Two strictly correlated electrons in a triple dot

In the continuous plane, the density ρ is a sum of normalized Gaussians ∝ exp(−a|r − R|²) with centres R on the z axis: weight 0.25 with a = 1 at z = 0, weight 1.5 with a = 4 at z = 3 and weight 0.25 with a = 4 at z = 4.5. At distance d the two electrons repel with 1/d. V is the least mean repulsion of any plan, a joint distribution of their positions with density ρ.

Bounds on V are rounded outwards (lower ones down, upper ones up). Percentages come from the printed numbers.

Let s be the distance from the z axis. Each electron has ⟨z⟩ = 2.812, a variance of 1.543 in z, and ⟨s²⟩ = 0.1719. The mean d² is at most 4(1.543 + 0.1719), which would need a fixed centre of mass. As 1/d is falling and convex in d², V ≥ 0.381, which misses by 44% of V (in percentages, the best upper bound below stands for V). Independent electrons would repel by 1.68 (uncertified).

Putting them on opposite sides of the axis keeps ρ and maximizes d² = (z − z′)² + (s + s′)², which leaves a transport problem in the half-plane of (z, s). On a mesh, a plan that pairs cells gives an upper bound. A bilinear Kantorovich potential with u(r) + u(r′) ≤ 1/d everywhere gives V ≥ ∫ρu. Both allow for the curvature of 1/d, at most 2/d³, inside the cells, and for the density beyond the mesh.
cells | V ≥ | V ≤ | gap/V | time
18×6 | 0.518 | 0.707 | 28% | 0.1 s
30×10 | 0.649 | 0.685 | 5.3% | 0.4 s
48×16 | 0.6685 | 0.6793 | 1.6% | 3 s
72×24 | 0.6735 | 0.6776 | 0.61% | 15 s
108×36 | 0.67523 | 0.67689 | 0.25% | 190 s

Moving the dots, with their shapes fixed (72×24 cells):
centres | V ≥ | V ≤
0, 0.75, 1.125 | 0.9557 | 0.9609
0, 1.5, 2.25 | 0.8340 | 0.8385
0, 4.5, 6.75 | 0.6021 | 0.6065

The rest is uncertified, from the finest mesh. For an electron at a given z, the table has the density per unit length, the mean number to its left, its partner's mean position and distance, u on and off the axis, and half the Hartree potential on the axis, which an independent partner would give. Only the potentials' slopes are comparable.
z | per length | number to the left | partner's z | distance | u, s = 0 | u, s = 0.3 | ½v_H
−0.5 | 0.11 | 0.06 | 3.1 | 3.6 | −0.408 | −0.409 | 0.44
0 | 0.14 | 0.13 | 3.1 | 3.2 | −0.364 | −0.365 | 0.50
0.5 | 0.11 | 0.19 | 3.2 | 2.8 | −0.306 | −0.309 | 0.53
1 | 0.05 | 0.23 | 3.2 | 2.4 | −0.227 | −0.232 | 0.56
1.5 | 0.02 | 0.25 | 3.3 | 1.9 | −0.108 | −0.119 | 0.65
2 | 0.03 | 0.25 | 3.3 | 1.4 | 0.096 | 0.072 | 0.94
2.5 | 0.62 | 0.37 | 3.4 | 1.1 | 0.475 | 0.405 | 1.83
3 | 1.69 | 1.00 | 1.3 | 2.6 | 0.693 | 0.667 | 2.79
3.5 | 0.63 | 1.63 | 2.6 | 1.1 | 0.519 | 0.442 | 1.89
4 | 0.13 | 1.77 | 2.7 | 1.4 | 0.152 | 0.124 | 1.14
4.5 | 0.28 | 1.87 | 2.8 | 1.7 | −0.061 | −0.075 | 0.99

The plan has a correlation coefficient of −0.15 along the axis and −0.63 across it. Its mean d² is 4.119, against the limit of 6.86, and d has mean 1.805 and spread 0.93. With 1.73 electrons below z = 3.75, both lie on one side of it with probability 0.73; the least possible is 0.73, and independence gives 0.77.